Two electrons on a 4-sphere, between two solvable couplings

Two electrons on the surface of a 4-sphere in ℝ⁵ have H = −½(∇₁² + ∇₂²) + V, with V = 18/r along the chord r, for unit radius. For a radius of 18 bohr the energy is E/324 hartree. E is the lowest level of symmetry ¹P°, whose states are functions of r times z₁ + z₂.

Bounds are rounded outwards (lower ones down, upper ones up), and λ's fraction of the way between the solvable couplings is rounded down. Relative errors come from the printed numbers.

Write the state as f(r) times the free state with orbital momenta 0 and 1. On f, H = 2 + K + V, and means ⟨…⟩ have the weight r³(4 − r²)² on [0, 2]. Here Krᵏ = ¼k(k + 8) rᵏ − k(k + 2) rᵏ⁻². With V = λ/r and ε = E − 2, f = Σcₖrᵏ needs k(k + 2)cₖ = λcₖ₋₁ + [¼(k − 2)(k + 6) − ε]cₖ₋₂, with c₀ = 1.

To end at degree 4 the series needs ε = 12, and then c₁ = (1/3)λ, c₂ = −3/2 + (1/24)λ², c₃ = −(19/60)λ + (1/360)λ³, c₄ = 7/16 − (73/2880)λ² + (1/8640)λ⁴ and c₅ = (13/280)λ − (103/100800)λ³ + (1/302400)λ⁵. The largest zero of c₅, λ² = 309/2 + √(39321/4), λ ≈ 15.9263, gives the nodeless ground state f ≈ 1 + 5.309r + 9.069r² + 6.178r³ + 1.455r⁴.

To end at degree 5 the series needs ε = 65/4, and then c₁ = (1/3)λ, c₂ = −65/32 + (1/24)λ², c₃ = −(643/1440)λ + (1/360)λ³, c₄ = 975/1024 − (659/17280)λ² + (1/8640)λ⁴, c₅ = (208483/1612800)λ − (149/86400)λ³ + (1/302400)λ⁵ and c₆ = −5525/65536 + (1409659/232243200)λ² − (383/8294400)λ⁴ + (1/14515200)λ⁶. The largest zero of c₆, λ ≈ 22.3250, gives likewise f ≈ 1 + 7.442r + 18.74r² + 20.94r³ + 10.70r⁴ + 2.036r⁵.

ε(λ) is concave, being a minimum of linear functions, and λ = 18 lies at least 0.32408 of the way from 15.9263 to 22.3250, so ε ≥ 12 + 0.32408 × 17/4 ≥ 13.377. The two exact states, used as trial states, give the tangents 12 + 2.0737 × 0.67760 ≤ 13.4052 and 65/4 − 4.325 × 0.65265 ≤ 13.4273, whose slopes are their means of 1/r.

At λ = 18 itself, take ε = 13.32, the best from a scan, and stop at degree 5, working with exact coefficients and rounding only for display:
f ≈ 1 + 6r + 11.835r² + 9.774r³ + 3.2277r⁴ + 0.24413r⁵
(K + V − 13.32)f ≈ 0.1337r⁴ + 0.7153r⁵.
Both are positive, so Barta gives ε ≥ 13.32.
With 13.71 and degree 4:
f ≈ 1 + 6r + 11.78625r² + 9.5595r³ + 2.8922r⁴
(K + V − 13.71)f ≈ −0.1353r³ − 4.946r⁴.
Their signs differ everywhere, so the mean energy is lower and ε ≤ 13.71.

⟨Krᵏ⟩ = 0 and ⟨r⟩ = 128/105 give ⟨r²⟩ = 8/5, ⟨r³⟩ = 512/231, ⟨r⁴⟩ = 16/5, ⟨r⁵⟩ = 2048/429, ⟨r⁶⟩ = 256/35, ⟨r⁷⟩ = 8192/715 and ⟨r⁸⟩ = 128/7, and so on. So Barta's unrounded f has ⟨f²⟩ ≈ 5000.6, mean 13.32 + 0.0752477 and variance 0.0005266. The series ends at degree 5 with one change of sign at λ ≈ 12.49, where the second level is therefore at least 65/4, and it rises with λ, so Temple subtracts 0.0005266/(65/4 − 13.3952477).

Against the estimate ε ≈ 13.39517472 from 14 powers:
method | ε | relative error
chord | ≥ 13.377 | 0.14%
series of degree 5 | ≥ 13.32 | 0.56%
Temple | ≥ 13.39506 | 0.00086%
better tangent | ≤ 13.4052 | 0.075%
series of degree 4 | ≤ 13.71 | 2.4%
mean of Barta's f | ≤ 13.395248 | 0.00055%
Hence 15.39506 ≤ E ≤ 15.395248.